A one-particle bond with moving nuclei: (μ⁺, μ⁺, e⁻)

With rounded mass ratios and Coulomb forces alone, (μ⁺, μ⁺, e⁻) has masses 210, 210 and 1 and charges 1, 1 and −1. In the 3D continuum (ħ = 1),
H = p₁²/420 + p₂²/420 + p₃²/2 + 1/r₁₂ − 1/r₁₃ − 1/r₂₃.
E is the bottom of the spectrum at zero total momentum, with no exchange symmetry imposed.

Final and intermediate bounds are rounded outwards (lower ones down, upper ones up) unless uncertified, with their coefficients and those of P rounded in the safe direction. The gap comes from the printed bounds.

1. Trial states. Any state's mean energy bounds E from above. With R = r₁₂, take ψ² = Rⁿ exp(−r₁₃ − r₂₃ − (b − 1)R). Integrating out particle 3 leaves R the weight (3 + 3R + R²)Rⁿ⁺²e^(−bR), and a factor 1/r₁₃ replaces the bracket by 3 + 3R. Below, the integrals are in units of n!/bⁿ⁺¹. By parts, ψ = e^(−F) has ⟨pᵢ²⟩ = ⟨∇ᵢ²F⟩/2. With ⟨1/r₂₃⟩ = ⟨1/r₁₃⟩, that gives ⟨p₃²⟩ = ⟨1/r₁₃⟩ and ⟨p₁²⟩ = ⟨p₂²⟩ = ⟨2/r₁₃ + 2(b − 1)/R − n/R²⟩/4. The kinetic energy is T = (211/420)⟨1/r₁₃⟩ + (2(b − 1)⟨1/R⟩ − n⟨1/R²⟩)/840, and the net attraction is V = 2⟨1/r₁₃⟩ − ⟨1/R⟩. The best dilation gives −V²/(4T). A scan up to n = 24 suggests the last of these:
n = 0, b = 1.1: the norm is 6/1.1² + 18/1.1³ + 24/1.1⁴ ≈ 34.87467, and ⟨1/r₁₃⟩ ≈ (6/1.1² + 18/1.1³)/34.87467 ≈ 0.529965 and ⟨1/R⟩ ≈ (3/1.1 + 6/1.1² + 6/1.1³)/34.87467 ≈ 0.349647.
So T ≤ 0.26633, V ≥ 0.71028 and E ≤ −0.71028²/(4·0.26633) ≤ −0.4735.
n = 8, b = 4.3: the norm is 270/4.3² + 2970/4.3³ + 11880/4.3⁴ ≈ 86.70671, and ⟨1/r₁₃⟩ ≈ (270/4.3² + 2970/4.3³)/86.70671 ≈ 0.599235, ⟨1/R⟩ ≈ (27/4.3 + 270/4.3² + 990/4.3³)/86.70671 ≈ 0.384437 and ⟨1/R²⟩ ≈ (3 + 27/4.3 + 90/4.3²)/86.70671 ≈ 0.163154.
So T ≤ 0.30252, V ≥ 0.81403 and E ≤ −0.81403²/(4·0.30252) ≤ −0.5476.
n = 24, b = 10.4: the norm is 1950/10.4² + 52650/10.4³ + 491400/10.4⁴ ≈ 106.840, and ⟨1/r₁₃⟩ ≈ (1950/10.4² + 52650/10.4³)/106.840 ≈ 0.60684, ⟨1/R⟩ ≈ (75/10.4 + 1950/10.4² + 17550/10.4³)/106.840 ≈ 0.38228 and ⟨1/R²⟩ ≈ (3 + 75/10.4 + 650/10.4²)/106.840 ≈ 0.15183.
So T ≤ 0.30909, V ≥ 0.83140 and E ≤ −0.83140²/(4·0.30909) ≤ −0.5590.

2. Fixed nuclei, from below. Dropping p₁² and p₂² can only lower E (Brattsev and Epstein). With r₁ and r₂ for r₁₃ and r₂₃, E is at least the least value of ε + 1/R, where ε is the lowest level of h = −∇²/2 − 1/r₁ − 1/r₂ with centres R apart. Put ξ = (r₁ + r₂)/R, η = (r₂ − r₁)/R, x = η² and ψ = (ξ + c)^σ·e^(−pξ)P(x), with σ = 2R/(2p) − 1. Then hψ/ψ + 2p²/R² = (GP/P − f)/(2r₁r₂), where y = 1/(ξ + c),
f = σ[2pc + σ + 1 − 2(p(c² − 1) + cσ)y + (σ − 1)(c² − 1)y²] and GP = (1 − x)(p²P − 2P′ − 4xP″) + 4xP′.
By Barta's inequality, P > 0 and GP ≥ P·max f prove that h is at least −2p²/R². P comes from the power series, and a polynomial is nonnegative on [0, 1] if its coefficients' running sums are.
R = 1.5, p = 1.19: σ = 3/2.38 − 1 ≈ 0.26050, and c = 0.9 gives f ≤ 0.887 − 0.004y + 0.037y² ≤ 0.896 for 0 < y ≤ 1/1.9. P = 1 + 0.26x + 0.02x² has GP − 0.896P = 0.0001 + 0.039126x + 0.042216x² − 0.028322x³ ≥ 0. So R²ε ≥ −2.8322.
R = 3.3, p = 2.2: σ = 6.6/4.4 − 1 = 0.5, and c = 0.9 gives f ≤ 2.73 − 0.032y + 0.048y² ≤ 2.73 for 0 < y ≤ 1/1.9. P = 1 + 1.05x + 0.3x² has GP − 2.73P = 0.01 + 0.0755x + 1.551x² − 1.452x³ ≥ 0. So R²ε ≥ −9.68.
R = 7.8, p = 4.41: σ = 15.6/8.82 − 1 ≈ 0.76871, and c = 0.9 gives f ≤ 7.462 + 0.225y + 0.034y² ≤ 7.590 for 0 < y ≤ 1/1.9. P = 1 + 5.92x + 7.19x² + 3.79x³ + 1.15x⁴ has GP − 7.590P = 0.0181 − 0.008148x + 0.226987x² − 0.10964x³ + 22.728516x⁴ − 22.365315x⁵ ≥ 0. So R²ε ≥ −38.8962.

3. Between those distances. R²ε is concave, since in units of R the operator R²h is linear in R. So it lies above its chords, and for U = ε + 1/R:
R ≤ 0.73: the united atom gives R²ε ≥ −2R², and U ≥ −0.631.
0.73 to 1.5: R²ε ≥ 0.609 − 2.295R, so U ≥ 0.609/R² − 1.295/R ≥ −0.689, with the minimum at R ≈ 0.941.
1.5 to 3.3: R²ε ≥ 2.875 − 3.805R, so U ≥ 2.875/R² − 2.805/R ≥ −0.685, with the minimum at R ≈ 2.05.
3.3 to 7.8: R²ε ≥ 11.746 − 6.493R, so U ≥ 11.746/R² − 5.493/R ≥ −0.643, with the minimum at R ≈ 4.28.
R ≥ 7.8: ε rises with R (Lieb and Simon), so U ≥ −38.8962/7.8² ≥ −0.640.
So E ≥ −0.689.

Result: −0.689 ≤ E ≤ −0.5590. The gap is 23.3% of the trial state's total binding, 0.5590. The continuum starts with the atom of particles 1 and 3, at −(210/211)·1²/2 = −105/211. So the system is bound by at least 0.0613, which the state with n = 0 fails to prove. The exact fixed-nucleus curve, which guided each R and p, would give −0.603 as the lower bound (uncertified).